Weighted clusters for the spin-1/2 Heisenberg model in a field on the bilayer honeycomb lattice, J = (0.2, 1), h = 1.2

Spins 1/2 sit on the infinite bilayer honeycomb lattice. Its 2D cell has four sites (A1 to A4), and A2(−1,0) is A2 shifted by (−1,0) cells. Each cell's eight bonds form two symmetry classes:
class 1, J₁ = 0.2: A1–A2, A1–A2(−1,0), A1–A2(0,−1), A3–A4, A3–A4(1,0), A3–A4(0,1) (in a layer, making separate nets)
class 2, J₂ = 1: A1–A4, A2–A3 (rungs, making dimers)
H = Σ J Sᵢ·Sⱼ − h Σ Sᶻᵢ counts each bond once, with h = 1.2 and ħ = 1. Bound the ground-state energy per site, e.

Bounds are rounded outwards (lower ones down, upper ones up), and a tiny safety margin can shift even round values. Gaps and percentages come from the printed numbers.

Let c₁, c₂ be the means of ⟨S·S⟩ over each class and m that of ⟨Sᶻ⟩ over the sites. Then e = 0.3 c₁ + 0.5 c₂ − 1.2 m. Let each bond take the field 0.75 |J| from each end. One bond splits by its total Sᶻ, with levels −0.15, 0.05, −0.1, 0.2 in class 1; −0.75, 0.25, −0.5, 1 in class 2. Term by term, e ≥ −(3/2) × 0.15 − (1/2) × 0.75 = −0.6000.

Any state bounds e from above. These repeat a unit along the given cell vectors, perhaps with commuting or disjoint gates on top, so that interval arithmetic can evaluate them on the infinite lattice.
optimized unit | repeated by | e ≤
four unentangled spins | (1,0) (0,1) | −0.425 + 10⁻⁶
four spins with 8 commuting gates exp(−iθSᶻSᶻ), one a bond, in local axes | (1,0) (0,1) | −0.4496
one 12-site cluster | (1,1) (1,−2) | −0.4536
one 12-site cluster joined by three 4-site gates | (1,1) (1,−2) | −0.4567

For Anderson's cluster bound, spread one cell's total couplings, 1.2 for c₁, 2 for c₂ and −4.8 for m, over the matching terms in a cluster, to make an operator W. Averaged over its symmetry copies, ⟨W⟩ = 4e in the ground state, so e ≥ λ/4 for its lowest eigenvalue λ. The weights can be tuned, and other terms added with weights that cancel over equivalent places, since neither changes that average. These are six of 38 clusters tried with tuned weights, each the best trade-off of bound and simplicity in its size range, except V, picked as a weaker contrast:
I, A1 with its four neighbours: A1, A4, A2, A2(−1,0), A2(0,−1)
II, A1 with its four neighbours and two further sites: A1, A2, A4, A2(−1,0), A2(0,−1), A3(−1,0), A3(0,−1)
III, a class-2 bond with its six neighbours: A1, A4, A2, A3, A2(−1,0), A2(0,−1), A3(−1,0), A3(0,−1)
IV, a square with its eight neighbours: A1, A2, A3, A4, A1(1,0), A1(0,1), A2(−1,0), A2(0,−1), A3(−1,0), A3(0,−1), A4(1,0), A4(0,1)
V, a class-1 hexagon with six of its twelve neighbours: A1, A2, A1(1,0), A2(1,−1), A1(1,−1), A2(0,−1), A3, A4, A3(0,−1), A4(1,0), A3(1,−1), A4(1,−1)
VI, A1 with its four neighbours and nine further sites: A1, A4, A2, A2(−1,0), A2(0,−1), A3, A3(−1,0), A3(0,−1), A1(1,0), A1(−1,0), A1(0,1), A1(0,−1), A1(1,−1), A1(−1,1)

The table has certified lower bounds on e, with the number of free weights in brackets. The gap is from a row's best bound to the best trial state's energy, relative to that energy's magnitude, 0.4567.
cluster | sites | bonds by class | equal weights | tuned weights | added pair terms | added three-site terms | gap | seconds
I | 5 | 3+1 | −0.7550 | −0.4838 (2) | none free | none free | 5.9% | 0.2
II | 7 | 5+3 | −0.5112 | −0.4700 (7) | −0.4673 (23) | −0.4667 (78) | 2.2% | 0.8
III | 8 | 6+4 | −0.4751 | −0.4670 (2) | −0.4667 (4) | −0.4667 (8) | 2.2% | 1
IV | 12 | 10+6 | −0.4751 | −0.4635 (3) | −0.4630 (13) | −0.4629 (50) | 1.4% | 7
V | 12 | 12+6 | −0.4685 | none free | none free | none free | 2.6% | 0.7
VI | 14 | 12+4 | −0.6468 | −0.4639 (7) | −0.4623 (27) | not run | 1.2% | 39
On VI, tuned weights close 96% of the gap from −0.6468 and added pair terms 0.84%. The 8 sites of III beat the 12 of V by 0.0018.

Number the sites of IV from 1 to 12. Each row's terms share its weight evenly.
for | terms | equal weight | mean in a ground state of that W | tuned weight
c₁ | 1–2, 3–4 | 0.24 | −0.139 | 0.4
c₁ | 1–7, 1–8, 2–5, 2–6, 3–11, 3–12, 4–9, 4–10 | 0.96 | −0.117 | 0.8
c₂ | 1–4, 2–3 | 2/3 | −0.439 | 1.5
c₂ | 5–11, 6–12, 7–9, 8–10 | 4/3 | 0.103 | 0.5
m | 1, 2, 3, 4 | −1.6 | 0.147 | −3.5
m | 5, 6, 7, 8, 9, 10, 11, 12 | −3.2 | 0.426 | −1.3
Equal weights let m be 0.147 on site 1 but 0.426 on the equivalent site 5. Tuning gives these two terms the weights −0.88 and −0.16, and both means become 0.250 in a mixture of the tuned W's lowest states. For total Sᶻ = 1, 2, 3, 4, 5, W's lowest levels are −1.7847, −1.8383, −1.8540, −1.8490, −1.8015, and no other sector goes below the least of them. With these rounded weights, interval Cholesky factorization proves W ≥ −1.8540, so e ≥ −0.4635.

That optimum still tells apart operators that the lattice makes equivalent. Added terms equalize the set below, the best of up to four tried, using one of the ten further free weights.
added terms | mean beforehand | weight
SˣSˣ + SʸSʸ on 1–5, 1–6, 2–7, 2–8, 3–9, 3–10, 4–11, 4–12 | 0.137 | −0.1
SˣSˣ + SʸSʸ on 5–6, 7–8, 9–10, 11–12 | 0.160 | 0.1
The six earlier weights are now 0.4, 0.8, 1.6, 0.4, −3.7, −1.1. With this rounding, W ≥ −1.8528, so e ≥ −0.4632, a gain of 0.0003. The table's −0.4630 comes from a separate certificate, with all 13 free weights tuned to seven decimals.

The best lower bound is the table's entry for VI with added pair terms, whose certificate isn't printed. So −0.4623 ≤ e ≤ −0.4567, which is 0.0317 to 0.0373 below the unentangled state's −0.425. Diagonalizing 16 sites with periods (2,−2) (1,1) gives an uncertified −0.4611.
uncertified mean | optimum of cluster VI | best trial state | difference × coefficient in e
c₁ | −0.1324 | −0.1118 | 0.0062
c₂ | −0.2411 | −0.2312 | 0.0050
m | 0.2517 | 0.2564 | −0.0056
The last column adds up to 0.0056, which is cluster VI's gap.

Retuning cluster IV, without added terms, at other values of h gives these bounds, beside its uncertified means:
h | e ≥ | c₁ | c₂ | m
0.45 | −0.3896 | −0.10 | −0.71 | 0.01
0.7 | −0.3921 | −0.13 | −0.69 | 0.02
0.95 | −0.4131 | −0.18 | −0.40 | 0.16
1.45 | −0.5395 | −0.02 | −0.04 | 0.35
1.7 | −0.6501 | 0.25 | 0.25 | 0.50
2.2 | −0.9001 | 0.25 | 0.25 | 0.50
Used as a trial state at another h, the original ground state has energy e + (−m)(h − 1.2), which can't be below that row's bound. Since e ≤ −0.4567, h = 1.45 gives m ≤ (−0.5395 + 0.4567)/(−0.25) ≤ 0.332 and h = 0.95 gives m ≥ (−0.4131 + 0.4567)/0.25 ≥ 0.174.